An atom without the Pauli principle: 11 bosons around a charge 22

In atomic units and in the continuum, eleven bosons of unit mass around a fixed charge 22 have H = Σ (pᵢ²/2 − 22/rᵢ) + Σ 1/rᵢⱼ, with 55 pairs. Bound the lowest energy E.

Final and intermediate bounds are rounded outwards (lower ones down, upper ones up). Gaps and percentages come from the printed numbers.

1. No repulsion. All 11 can be in 1s, so E ≥ −11·22²/2 = −2662.

2. Pair projections. Let Pᵢ project particle i on e^(−22r), outside which its energy is at least −121/2. Two particles in e^(−22r) have ⟨r₁₂⟩ = 35/352, so by Cauchy–Schwarz 1/rᵢⱼ ≥ (352/35)PᵢPⱼ. With n = Σ Pᵢ,
H ≥ −1331/2 − 363n/2 + (176/35)n(n − 1).
Raising n lowers this while n < 1155/64, so the worst n is 11: E ≥ −1331/2 − 3993/2 + 3872/7 = −14762/7 ≥ −2109.

3. Hulthén screening. With v = δ/(e^(δr) − 1), 11 bosons in the potential −22v have at least S = −(11/2)(22 − δ/2)² = −2662 + 121δ − 11δ²/8. A cloud with potential Q(1/r − v) turns p²/2 − 22/r into Q/22 of the screened operator plus 1 − Q/22 of the bare one, and each is filled separately. The kernel w = 1/r − v has a positive Fourier transform (Mathieu's inequality), and w(0) = δ/2. So the w-energy of 11 unit charges and a central −Q, self-energies included, isn't negative: Σ 1/rᵢⱼ ≥ QΣ w(rᵢ) − (11 + Q²)δ/4. The rows show the best Q from a scan of integers, and a few others.
Q = 5: E ≥ (5/22)S − (17/22)·2662 − (11/4 + 25/4)δ ≥ −2662 + 18.5δ − 0.3125δ², at least −2389 for δ = 30.
Q = 8: E ≥ (4/11)S − (7/11)·2662 − (11/4 + 64/4)δ ≥ −2662 + 25.25δ − 0.5δ², at least −2344 for δ = 25.
Q = 11: E ≥ (1/2)S − (1/2)·2662 − (11/4 + 121/4)δ ≥ −2662 + 27.5δ − 0.6875δ², at least −2387 for δ = 20.

4. Onsager's inequality with a fitted potential. The kernel (1 − e^(−μr))/r < 1/r is positive definite, and completing its square about a potential u(r)/r with u(0) = 0 gives Σ 1/rᵢⱼ ≥ Σ u(rᵢ)/rᵢ − ½∫(u′² + u″²/μ²)dr − 11μ/2. Choose a positive orbital φ with the cusp 22, and read off the Φ = u/r that makes it the ground state of p²/2 − 22/r + Φ. The rows are at and near φ's optimized power.
For φ = y^0.3·e^(−18.4r) with y = 1/(1 + 12r), the level is −169.28 and Φ = 109.44y + 28.08y². Then u′ = 81.36y² + 56.16y³, u″ = −12(162.72y³ + 168.48y⁴) and dr = −dy/(12y²), so
∫u′² = (81.36²/3 + 81.36·28.08 + 0.8·28.08²)/12 ≤ 426.9, ∫u″² = 12·(0.8·81.36² + 4·81.36·28.08 + 36·28.08²/7) ≤ 221900,
and μ = 34 gives E ≥ −11·169.28 − 426.9/2 − 221900/(2·34²) − 187 ≥ −2359.
For φ = y^0.7·e^(−17.1r) with y = 1/(1 + 7r), the level is −146.205 and Φ = 118.09y + 29.155y². Then u′ = 88.935y² + 58.31y³, u″ = −7(177.87y³ + 174.93y⁴) and dr = −dy/(7y²), so
∫u′² = (88.935²/3 + 88.935·29.155 + 0.8·29.155²)/7 ≤ 844.2, ∫u″² = 7·(0.8·88.935² + 4·88.935·29.155 + 36·29.155²/7) ≤ 147500,
and μ = 30 gives E ≥ −11·146.205 − 844.2/2 − 147500/(2·30²) − 165 ≥ −2278.
For φ = y·e^(−16r) with y = 1/(1 + 6r), the level is −128 and Φ = 132y + 36y². Then u′ = 96y² + 72y³, u″ = −6(192y³ + 216y⁴) and dr = −dy/(6y²), so
∫u′² = (96²/3 + 96·36 + 0.8·36²)/6 ≤ 1261, ∫u″² = 6·(0.8·96² + 4·96·36 + 36·36²/7) ≤ 167200,
and μ = 30 gives E ≥ −11·128 − 1261/2 − 167200/(2·30²) − 165 ≥ −2297.

5. A trial state. All 11 in e^(−ζr), where ⟨1/r₁₂⟩ = 5ζ/8, have ⟨H⟩ = 11ζ²/2 − 242ζ + 275ζ/8. At ζ = 151/8, E ≤ −11·(151/8)²/2 ≤ −1959.

Result: −2109 ≤ E ≤ −1959. Relative to the trial energy's rise above step 1, 703, the gaps are 21.3% (pair projections), 54.8% (Onsager, Hulthén cloud) and 45.4% (Onsager, fitted orbital). The best product state has −1967 (uncertified), 142 above the lower bound and 8 below the upper. For the power 0.7, the terms in μ come to about 247, or 77.4% of that bound's gap of 319.

Second case. Eleven bosons of unit mass around a fixed charge 33 have H = Σ (pᵢ²/2 − 33/rᵢ) + Σ 1/rᵢⱼ, with 55 pairs.

1. No repulsion. All 11 can be in 1s, so E ≥ −11·33²/2 = −11979/2 ≥ −5990.

2. Pair projections. Let Pᵢ project particle i on e^(−33r), outside which its energy is at least −1089/8. Two particles in e^(−33r) have ⟨r₁₂⟩ = 35/528, so by Cauchy–Schwarz 1/rᵢⱼ ≥ (528/35)PᵢPⱼ. With n = Σ Pᵢ,
H ≥ −11979/8 − 3267n/8 + (264/35)n(n − 1).
Raising n lowers this while n < 3465/128, so the worst n is 11: E ≥ −11979/8 − 35937/8 + 5808/7 = −72237/14 ≥ −5160.

3. Onsager's inequality with a fitted potential. The kernel (1 − e^(−μr))/r < 1/r is positive definite, and completing its square about a potential u(r)/r with u(0) = 0 gives Σ 1/rᵢⱼ ≥ Σ u(rᵢ)/rᵢ − ½∫(u′² + u″²/μ²)dr − 11μ/2.
For φ = y^0.2·e^(−29.4r) with y = 1/(1 + 18r), the level is −432.18 and Φ = 170.64y + 38.88y². Then u′ = 131.76y² + 77.76y³, u″ = −18(263.52y³ + 233.28y⁴) and dr = −dy/(18y²), so
∫u′² = (131.76²/3 + 131.76·38.88 + 0.8·38.88²)/18 ≤ 673.3, ∫u″² = 18·(0.8·131.76² + 4·131.76·38.88 + 36·38.88²/7) ≤ 758800,
and μ = 50 gives E ≥ −11·432.18 − 673.3/2 − 758800/(2·50²) − 275 ≥ −5518.
For φ = y^0.44·e^(−28.16r) with y = 1/(1 + 11r), the level is −396.4928 and Φ = 189.5344y + 38.3328y². Then u′ = 151.2016y² + 76.6656y³, u″ = −11(302.4032y³ + 229.9968y⁴) and dr = −dy/(11y²), so
∫u′² = (151.2016²/3 + 151.2016·38.3328 + 0.8·38.3328²)/11 ≤ 1327, ∫u″² = 11·(0.8·151.2016² + 4·151.2016·38.3328 + 36·38.3328²/7) ≤ 539400,
and μ = 50 gives E ≥ −11·396.4928 − 1327/2 − 539400/(2·50²) − 275 ≥ −5408.
For φ = y^0.9·e^(−27.6r) with y = 1/(1 + 6r), the level is −380.88 and Φ = 181.44y + 30.78y². Then u′ = 150.66y² + 61.56y³, u″ = −6(301.32y³ + 184.68y⁴) and dr = −dy/(6y²), so
∫u′² = (150.66²/3 + 150.66·30.78 + 0.8·30.78²)/6 ≤ 2161, ∫u″² = 6·(0.8·150.66² + 4·150.66·30.78 + 36·30.78²/7) ≤ 249500,
and μ = 36 gives E ≥ −11·380.88 − 2161/2 − 249500/(2·36²) − 198 ≥ −5565.

4. A trial state. All 11 in e^(−ζr), where ⟨1/r₁₂⟩ = 5ζ/8, have ⟨H⟩ = 11ζ²/2 − 363ζ + 275ζ/8. At ζ = 239/8, E ≤ −11·(239/8)²/2 ≤ −4908.

Result: −5160 ≤ E ≤ −4908. Relative to the trial energy's rise above step 1, 1082, the gaps are 23.3% (pair projections) and 46.2% (Onsager, fitted orbital). The best product state has −4916 (uncertified). For the power 0.44, the terms in μ come to about 383, or 76.6% of that bound's gap of 500.

Third case. Eleven bosons of unit mass around a fixed charge 66 have H = Σ (pᵢ²/2 − 66/rᵢ) + Σ 1/rᵢⱼ, with 55 pairs.

1. No repulsion. All 11 can be in 1s, so E ≥ −11·66²/2 = −23958.

2. Pair projections. Let Pᵢ project particle i on e^(−66r), outside which its energy is at least −1089/2. Two particles in e^(−66r) have ⟨r₁₂⟩ = 35/1056, so by Cauchy–Schwarz 1/rᵢⱼ ≥ (1056/35)PᵢPⱼ. With n = Σ Pᵢ,
H ≥ −11979/2 − 3267n/2 + (528/35)n(n − 1).
Raising n lowers this while n < 3465/64, so the worst n is 11: E ≥ −11979/2 − 35937/2 + 11616/7 = −156090/7 ≥ −22299.

3. Onsager's inequality with a fitted potential. The kernel (1 − e^(−μr))/r < 1/r is positive definite, and completing its square about a potential u(r)/r with u(0) = 0 gives Σ 1/rᵢⱼ ≥ Σ u(rᵢ)/rᵢ − ½∫(u′² + u″²/μ²)dr − 11μ/2.
For φ = y^0.1·e^(−62.3r) with y = 1/(1 + 37r), the level is −1940.645 and Φ = 367.41y + 75.295y². Then u′ = 292.115y² + 150.59y³, u″ = −37(584.23y³ + 451.77y⁴) and dr = −dy/(37y²), so
∫u′² = (292.115²/3 + 292.115·75.295 + 0.8·75.295²)/37 ≤ 1486, ∫u″² = 37·(0.8·292.115² + 4·292.115·75.295 + 36·75.295²/7) ≤ 6860000,
and μ = 100 gives E ≥ −11·1940.645 − 1486/2 − 6860000/(2·100²) − 550 ≥ −22984.
For φ = y^0.2·e^(−61r) with y = 1/(1 + 25r), the level is −1860.5 and Φ = 430y + 75y². Then u′ = 355y² + 150y³, u″ = −25(710y³ + 450y⁴) and dr = −dy/(25y²), so
∫u′² = (355²/3 + 355·75 + 0.8·75²)/25 ≤ 2926, ∫u″² = 25·(0.8·355² + 4·355·75 + 36·75²/7) ≤ 5907000,
and μ = 100 gives E ≥ −11·1860.5 − 2926/2 − 5907000/(2·100²) − 550 ≥ −22774.
For φ = y^0.4·e^(−60.8r) with y = 1/(1 + 13r), the level is −1848.32 and Φ = 383.76y + 47.32y². Then u′ = 336.44y² + 94.64y³, u″ = −13(672.88y³ + 283.92y⁴) and dr = −dy/(13y²), so
∫u′² = (336.44²/3 + 336.44·47.32 + 0.8·47.32²)/13 ≤ 4265, ∫u″² = 13·(0.8·336.44² + 4·336.44·47.32 + 36·47.32²/7) ≤ 2155000,
and μ = 70 gives E ≥ −11·1848.32 − 4265/2 − 2155000/(2·70²) − 385 ≥ −23069.

4. A trial state. All 11 in e^(−ζr), where ⟨1/r₁₂⟩ = 5ζ/8, have ⟨H⟩ = 11ζ²/2 − 726ζ + 275ζ/8. At ζ = 503/8, E ≤ −11·(503/8)²/2 ≤ −21742.

Result: −22299 ≤ E ≤ −21742. Relative to the trial energy's rise above step 1, 2216, the gaps are 25.1% (pair projections) and 46.6% (Onsager, fitted orbital). The best product state has −21751 (uncertified). For the power 0.2, the terms in μ come to about 845, or 81.9% of that bound's gap of 1032.